A bulk donor with Weyl spin–orbit coupling, in a Zeeman field

In effective atomic units, H = ½p² + 1.5σ·p − 0.2σ_z − 1/r, with Pauli matrices σ. Enclose E, the lowest level with J_z = L_z + σ_z/2 = −3/2, in the 3D continuum.

Bounds, including intermediate ones, are rounded outwards (lower ones down, upper ones up). Gaps and percentages come from the printed numbers.

Without the attraction, H₀ has the lowest band ½p² − √((1.5p_x)² + (1.5p_y)² + (1.5p_z − 0.2)²). At its minimum the spin lies along the field, and the energy is E₀ = −1.5²/2 − 0.2 = −1.325.

Absorbing the coupling into a matrix gauge field costs at most (2.25 + 2.25 + 2.25)/2, so the diamagnetic inequality gives E ≥ −0.5 − 3.375 − 0.2 = −4.075. Giving 0.125p² to the attraction puts its lowest level in this sector, n = 2, at −0.125/0.25. Then the band of H₀ − 0.125p² starts at −1.5²/1.5 − 0.2 = −1.7. Together, E ≥ −2.2000. From above, the trial function r e^(−λr) with nℓ, m, spin = 2p, −1, ↓ has ⟨H⟩ = 0.5λ² − 0.5λ + 0.2, and λ = 0.5 gives E ≤ 0.075.

To prove E ≥ ε, show that H − ε has no negative eigenvalue. For a share t of the kinetic energy, write H − ε = [t(p² + λ²)/2 − 1/r] + W. The bracket is diagonal in the Sturmians, which are Coulomb functions with the common exponent λ and ⟨1/r⟩ = 1, here times i^ℓ. Its entries are tλn − 1, with n = radial nodes + ℓ + 1, so only the first few are negative. If W ≥ 0, then W ≥ WP(PWP)⁻¹PW for any projector P (Aronszajn), and with P on a few Sturmians that leaves a finite matrix. For one function φ, with w = ⟨s, Wφ⟩ on each Sturmian s, the determinant changes sign, so that one negative eigenvalue is lifted, if ⟨φ, Wφ⟩ + Σw²/(tλn − 1) < 0. Sturmians left out of a table have w = 0.

Take t = 0.23, λ = 1.8 and ε = −2.04. Then the band of H₀ − 0.115p² starts at −1.5²/1.54 − 0.2 ≥ −1.66104. That is at least ε + tλ²/2 = −1.6674, so W ≥ 0. For the single Sturmian φ with nℓ, m, spin = 2p, −1, ↓,
  Wφ = [2.772/r + 0.42 + 1.5σ·p − 0.2σ_z]φ.
The table has each operator's element between s and φ at λ = 1. By scaling, w is their sum with the weights 0.42/1.8 ≈ 0.23333, 1.5 and −0.2/1.8 ≈ −0.11111, plus 2.772 for s = φ.
s (nℓ, m, spin) | overlap | σ·p | σ_z | w | tλn − 1 | w²/(tλn − 1)
2p, −1, ↓ | 2 | 0 | −2 | 3.461 | −0.172 | −69.64
3p, −1, ↓ | −1 | 0 | 1 | −0.3444 | 0.242 | 0.4901
3d, −1, ↓ | 0 | −1 | 0 | −1.500 | 0.242 | 9.298
3d, −2, ↑ | 0 | 2 | 0 | 3.000 | 0.242 | 37.19
The last column and ⟨φ, Wφ⟩ = 3.461 add up to −19 < 0. That lifts the bracket's only negative entry, so E ≥ −2.04.

Now P takes all Sturmians with n ≤ N. The upper bound is Rayleigh–Ritz's in the same shells, with its own λ, and both are checked in interval arithmetic.
N | functions | λ | t | lower | upper | gap/binding | seconds, given λ
2 | 1 | 1.9 | 0.22 | −2.04 | 0.1 | 5.7 | 0.009
3 | 4 | 1.9 | 0.18 | −1.90 | −1.56 | 0.90 | 0.009
4 | 9 | 1.9 | 0.15 | −1.82 | −1.640 | 0.48 | 0.009
6 | 25 | 1.9 | 0.128 | −1.723 | −1.6942 | 0.076 | 0.01
8 | 49 | 1.9 | 0.12 | −1.7055 | −1.7015 | 0.011 | 0.01
11 | 100 | 1.9 | 0.12 | −1.70274 | −1.702585 | 4.1e-4 | 0.02
15 | 196 | 1.9 | 0.12 | −1.7026374 | −1.70263542 | 5.2e-6 | 0.04
21 | 400 | 1.9 | 0.12 | −1.7026361455 | −1.7026361427 | 7.4e-9 | 0.2
The binding energy obeys 0.3776361427 ≤ E₀ − E ≤ 0.3776361455, and relative gaps use its lower end. The earlier lower bounds fall short of the best upper one by 628% (diamagnetic inequality), 132% (shared kinetic energy) and 89% (one-function projection).

Perturbation theory from −1/8 adds 0.2 at first order, and −5.625 (ℓ = 2) at second order. Its total, −5.55, is below the best lower bound by 1020% of the binding energy.

Keeping only the lowest angular momenta, at N = 11 and the same λ, with t searched afresh:
max ℓ | its weight in ψ at N = 21 (uncertified) | lower | upper
1 | 0.3842 | −2.01 | 0.1
2 | 0.5036 | −1.82 | −1.668
3 | 0.1002 | −1.722 | −1.6982
4 | 0.0110 | −1.70347 | −1.70216
5 | 8.8e-4 | −1.70278 | −1.702555

The best Ritz function's moments (uncertified), with the first trial's in brackets, are ⟨1/r⟩ ≈ 0.663 (0.250), ⟨r⟩ ≈ 1.79 (5.00), ⟨σ·p⟩ ≈ −1.77 (0) and ⟨σ_z⟩ ≈ 0.218 (−1.00).

Other levels, bounded the same way:
sector | level | lower | upper | level − E ≥ | ≤
J_z = 1/2 | 1 | −2.38535 | −2.38534 | −0.68272 | −0.68270
J_z = −1/2 | 1 | −2.21434 | −2.21433 | −0.51171 | −0.51169
J_z = 3/2 | 1 | −1.78713 | −1.78712 | −0.08450 | −0.08448

Varying a factor on the coupling:
factor | E₀ | binding at least | at most
0.3 | −0.30125 | 0.10652 | 0.10653
0.7 | −0.75125 | 0.25562 | 0.25563
1 | −1.325 | 0.37763 | 0.37764
1.4 | −2.405 | 0.53721 | 0.53722